Ising model on the bcc lattice, with J₁, J₂, J₃, J₄ and h

The infinite bcc lattice consists of the integer points (x, y, z) with all three coordinates even or all odd, with metric R² = x² + y² + z². Each site has a spin σ = ±1, and H = Σ J σᵢσⱼ − Σ h σᵢ, counting each pair once, with couplings labelled by symmetry class.

class | R² | example | pairs per site
1 | 3 | (0,0,0) to (1,1,1) | 4
2 | 4 | (0,0,0) to (2,0,0) | 3
3 | 8 | (0,0,0) to (2,2,0) | 6
4 | 11 | (0,0,0) to (3,1,1) | 12

Bound the ground-state energy per site, E₀, for (J₁, J₂, J₃, J₄, h) = (−6, −1, 1, 1, 1), (3, 2, 1, 1, 64) and (5, 2, 5, 2, 59).

With spatial averages M = ⟨σ⟩ and C = ⟨σᵢσⱼ⟩, the energy per site is E = 4J₁C₁ + 3J₂C₂ + 6J₃C₃ + 12J₄C₄ − hM. An inequality that holds in every state of a small cluster can be averaged over all the cluster's symmetry images. That makes it a linear constraint on these moments in any configuration, periodic or not. Below, a, b, c, … are the values on a cluster's sites, in order, and brackets give the classes of their pairs. Each step adds a constraint that the last optimum violates, and minimizes E again. The steps were picked from a wider search, with the final certificate known.

For (−6, −1, 1, 1, 1), E = −M − 24C₁ − 3C₂ + 6C₃ + 12C₄. Term by term, E ≥ −46 at the moments (M, C₁, C₂, C₃, C₄) = (1, 1, 1, −1, −1).
On the pair a (0,0,0), b (3,1,1) [in class 4], L₁ = ⟨(1−a)(1−b)⟩ = 1 − 2M + C₄ ≥ 0. It was −2 at the last optimum; now linear programming gives E ≥ −45 at (0, 1, 1, −1, −1).
On the triangle a (0,0,0), b (2,2,0), c (1,1,1) [ac, bc in class 1; ab in 3], ⟨(a+b−c)²⟩ = 3 − 4C₁ + 2C₃ ≥ 1, as the sum is odd, so L₂ = 1 − 2C₁ + C₃ ≥ 0. It was −2; now E ≥ −33 at (0, 1, 1, 1, −1).
On (−2,0,0), (0,2,0), (1,1,1) [bc in 1; ab in 3; ac in 4], (a−b+c)² ≥ 1 gives L₃ = 1 − C₁ − C₃ + C₄ ≥ 0. It was −2; now E ≥ −25 at (0, 1/3, 1, −1/3, −1).
On (−2,0,0), (0,0,0), (1,1,1) [bc in 1; ab in 2; ac in 4], (a−b+c)² ≥ 1 gives L₄ = 1 − C₁ − C₂ + C₄ ≥ 0. It was −4/3; now E ≥ −21 at (0, 1/3, −1/3, −1/3, −1).
On (0,0,0), (3,1,1), (1,3,1) [bc in 3; ab, ac in 4], (a+b+c)² ≥ 1 gives L₅ = 1 + C₃ + 2C₄ ≥ 0. It was −4/3; now E ≥ −73/4 at (1/4, 1/2, 0, 0, −1/2).
On a (1,1,−1), b (−2,0,0), c (0,0,0), d (0,2,0), e (1,1,1) [ac, ad, ce, de in 1; ae, bc, cd in 2; bd in 3; ab, be in 4], ⟨(a+b−c−d+e)²⟩ = 5 − 8C₁ + 2C₂ − 2C₃ + 4C₄ ≥ 1, so L₆ = 2 − 4C₁ + C₂ − C₃ + 2C₄ ≥ 0. It was −1; now E ≥ −33/2 at (3/10, 2/5, 1/5, −1/5, −2/5).
On a (0,0,0), b (1,1,1), c (3,1,1), d (1,3,1), e (0,0,2) [ab, be in 1; ae, bc, bd in 2; cd in 3; ac, ad, ce, de in 4], ⟨(a−b+c+d+e)²⟩ = 5 − 4C₁ − 2C₂ + 2C₃ + 8C₄ ≥ 1, so L₇ = 2 − 2C₁ − C₂ + C₃ + 4C₄ ≥ 0. It was −4/5; now E ≥ −185/12 at (5/12, 1/2, 1/3, 0, −1/6).
On the centred tetrahedron a (0,0,0), b (2,2,0), c (1,1,1), d (2,0,2), e (0,2,2) [ac, bc, cd, ce in 1; ab, ad, ae, bd, be, de in 3], ⟨(a+b−2c+d+e−1)²⟩ = 9 − 4M − 16C₁ + 12C₃ ≥ 1, so L₈ = 2 − M − 4C₁ + 3C₃ ≥ 0. It was −5/12; now E ≥ −15 at (0, 1/2, 1/3, 0, −1/6).
The certificate is E + 15 = (7/2)L₂ + (7/2)L₄ + (7/4)L₆ + (5/4)L₇ + L₈, in which no term is negative. From above, a search of periodic cells suggests σ = −1 only where x − z ≡ 0, 2 mod 8 (4-site cell). Per cell 4 of 16, 4 of 12, 12 of 24 and 28 of 48 pairs are antiparallel, which matches the optimum, so E₀ = −15.
Relative to the ordering energy (a uniformly random configuration’s energy minus this one’s), 15, the gap went 207%, 200%, 120%, 67%, 40%, 22%, 10%, 2.8%, 0, and dropping one constraint reopens it to 9.3% (L₂), 16% (L₄), 9.3% (L₆), 6.7% (L₇) or 2.8% (L₈). For general couplings the multipliers are (6J₃ − 2J₁ − 6J₄ − 5h)/2 on L₂, (h − 2J₁ − 6J₂ − 6J₃ − 6J₄)/2 on L₄, (2J₂ + 2J₄ + h − 2J₁ − 6J₃)/4 on L₆, (2J₁ + 2J₂ + 6J₃ + 14J₄ − h)/4 on L₇ and h on L₈. Varying J₄ alone, the proof holds for 9/14 ≤ J₄ ≤ 13/6. Below 9/14 the structure is beaten by σ = +1 everywhere, with moments (1, 1, 1, 1, 1).

For (3, 2, 1, 1, 64), E = −64M + 12C₁ + 6C₂ + 6C₃ + 12C₄. With L₁ to L₈, E ≥ −76 at (1, −1, −1, −1, 1).
On (0,0,0), (1,1,1) [in class 1], L₉ = ⟨(1−a)(1−b)⟩ = 1 − 2M + C₁ ≥ 0. It was −2; now E ≥ −288/7 at (3/7, −1/7, −1, −5/7, −1/7).
On (0,0,0), (2,2,0) [in class 3], L₁₀ = ⟨(1−a)(1−b)⟩ = 1 − 2M + C₃ ≥ 0. It was −4/7; now E ≥ −116/3 at (2/3, 1/3, −1, 1/3, 1/3).
On (0,0,0), (2,0,0) [in class 2], L₁₁ = ⟨(1−a)(1−b)⟩ = 1 − 2M + C₂ ≥ 0. It was −4/3; now E ≥ −100/3 at (1/3, −1/3, −1/3, −1/3, −1/3).
On the regular tetrahedron a (0,0,0), b (2,2,0), c (2,0,2), d (0,2,2) [all pairs in class 3], ⟨(a+b+c+d−1)²⟩ = 5 − 8M + 12C₃ ≥ 1, so L₁₂ = 1 − 2M + 3C₃ ≥ 0. It was −2/3; now E ≥ −32 at (1/2, 0, 0, 0, 0).
On a (1,1,−1), b (0,0,0), c (2,0,0), d (0,2,0), e (1,1,1) [ab, ac, ad, be, ce, de in 1; ae, bc, bd in 2; cd in 3], ⟨(a+b+c+d+e−2)²⟩ = 9 − 20M + 12C₁ + 6C₂ + 2C₃ ≥ 1, so L₁₃ = 4 − 10M + 6C₁ + 3C₂ + C₃ ≥ 0. It was −1; now E ≥ −156/5 at (3/5, 1/5, 1/5, 1/5, 1/5).
On a (−1,1,−1), b (1,1,−1), c (0,0,0), d (2,0,0), e (0,2,0), f (2,2,0), g (−1,1,1), k (1,1,1) [ac, ae, bc, bd, be, bf, cg, ck, dk, eg, ek, fk in 1; ab, ag, bk, cd, ce, df, ef, gk in 2; ak, bg, cf, de in 3; ad, af, dg, fg in 4], ⟨(a+b+c+d+e+f+g+k−5)²⟩ = 33 − 80M + 24C₁ + 16C₂ + 8C₃ + 8C₄ ≥ 1, so L₁₄ = 4 − 10M + 3C₁ + 2C₂ + C₃ + C₄ ≥ 0. It was −3/5; now E ≥ −30 at (3/4, 1/2, 1/2, 1/2, 1/2).
The certificate is E + 30 = 10L₁ + 6L₉ + 4L₁₀ + 2L₁₁ + 2L₁₄. Take σ = −1 only at (0,0,0), with periods (2,2,2), (2,−2,2), (−2,2,2) (8-site cell). Per cell 8 of 32, 6 of 24, 12 of 48 and 24 of 96 pairs are antiparallel, which matches the optimum, so E₀ = −30.
Relative to the ordering energy, 30, the gap went 153%, 37%, 29%, 11%, 6.7%, 4.0%, 0, and dropping one constraint reopens it to 11% (L₁), 6.7% (L₉), 2.7% (L₁₀), 2.2% (L₁₁) or 4.0% (L₁₄). The simpler choice of σ = −1 only where 3x − y − 2z ≡ 0 mod 7 (7-site cell) has moments (5/7, 4/7, 3/7, 3/7, 3/7), so the certificate's nonzero terms are L₉ = 1/7 and L₁₄ = 2/7, and it lies 6·(1/7) + 2·(2/7) = 10/7 above the lower bound.

For (5, 2, 5, 2, 59), E = −59M + 20C₁ + 6C₂ + 30C₃ + 24C₄. With L₁ to L₁₄, E ≥ −258/7 at (2/7, −3/7, 11/21, −1/7, −3/7).
On a (0,0,0), b (2,0,0), c (0,2,0), d (3,1,1), e (1,3,1), f (0,0,2), g (1,1,3) [bd, ce, fg in 1; ab, ac, af in 2; bc, bf, cf, de, dg, eg in 3; ad, ae, ag, be, bg, cd, cg, df, ef in 4], ⟨(a+b+c+d+e+f+g−2)²⟩ = 11 − 28M + 6C₁ + 6C₂ + 12C₃ + 18C₄ ≥ 1, so L₁₅ = 5 − 14M + 3C₁ + 3C₂ + 6C₃ + 9C₄ ≥ 0. It was −24/7; now E ≥ −32 at (0, −1, 1, −1/3, −1/3).
On a (1,1,−1), b (0,0,0), c (2,2,0), d (1,−1,1), e (−1,1,1), f (2,0,2), g (0,2,2) [ab, ac, bd, be, df, eg in 1; ad, ae, bc, bf, bg, cf, cg, de, fg in 3; af, ag, cd, ce, dg, ef in 4], ⟨(a+b+c+d+e+f+g−2)²⟩ = 11 − 28M + 12C₁ + 18C₃ + 12C₄ ≥ 1, so L₁₆ = 5 − 14M + 6C₁ + 9C₃ + 6C₄ ≥ 0. It was −6; now E ≥ −4327/198 at (9/22, 8/99, −1/9, −2/33, 13/99).
On the square a (0,0,0), b (2,0,0), c (0,2,0), d (2,2,0) [ab, ac, bd, cd in 2; ad, bc in 3], ⟨(a+b+c+d−1)²⟩ = 5 − 8M + 8C₂ + 4C₃ ≥ 1, so L₁₇ = 1 − 2M + 2C₂ + C₃ ≥ 0. It was −10/99; now E ≥ −349/16 at (7/16, 1/8, −1/24, −1/24, 1/8).
On a (3,−1,−1), b (1,1,−1), c (−1,3,−1), d (0,0,0), e (2,0,0), f (0,2,0), g (2,2,0), k (1,−1,1), l (−1,1,1), m (3,1,1), o (1,3,1), p (0,0,2), r (2,0,2), s (0,2,2), t (−1,−1,3), u (1,1,3), add these lines, whose means follow the arrows:
  −3(a + c + t) − 5(e + f + m + o + p + u) − 8(b + g + k + l + r + s) − 13d → −100M
  3(bd + dk + dl) + 2(bg + kr + ls) + ae + be + bf + cf + ek + em + fl + fo + gm + go + kp + lp + mr + os + pt + pu + ru + su → 33C₁
  2(de + df + dp) + eg + er + fg + fs + pr + ps → 12C₂
  3(dg + dr + ds) + 2(bk + bl + gr + gs + kl + rs) + ab + ak + am + bc + bm + bo + cl + co + ef + ep + fp + km + kt + ku + lo + lt + lu + mo + mu + ou + tu → 42C₃
  2(br + bs + dm + do + du + gk + gl + ks + lr) + ad + ag + ar + bp + cd + cg + cs + dt + el + eo + eu + fk + fm + fu + gu + mp + ms + op + or + rt + st → 39C₄
Over 2¹⁶ states the least sum is −34, so L₁₈ = 34 − 100M + 33C₁ + 12C₂ + 42C₃ + 39C₄ ≥ 0. It was −3; now E ≥ −83/4 at (1/4, 0, −1/6, −1/6, 0).
The certificate is E + 83/4 = (19/32)L₁₂ + (5/16)L₁₅ + (59/48)L₁₆ + (13/32)L₁₇ + (17/48)L₁₈. Take σ = −1 only at (0,0,0), (1,3,1), (1,1,3), with periods (2,2,2), (2,−2,2), (−2,2,2) (8-site cell). Per cell 16 of 32, 14 of 24, 28 of 48 and 48 of 96 pairs are antiparallel, which matches the optimum, so E₀ = −83/4.
Relative to the ordering energy, 83/4, the gap went 78%, 54%, 5.3%, 5.1%, 0, and dropping one constraint reopens it to 1.0% (L₁₂), 2.7% (L₁₅), 17% (L₁₆), 0.79% (L₁₇) or 5.1% (L₁₈). As C₂ = −1/6 − (17/48)L₁₂ + (1/24)L₁₅ + (5/24)L₁₆ + (11/16)L₁₇ − (1/24)L₁₈, any configuration within ε of E₀ has −1/6 − (34/57)ε ≤ C₂ ≤ −1/6 + (22/13)ε.

The searches whose results were kept took 2 s.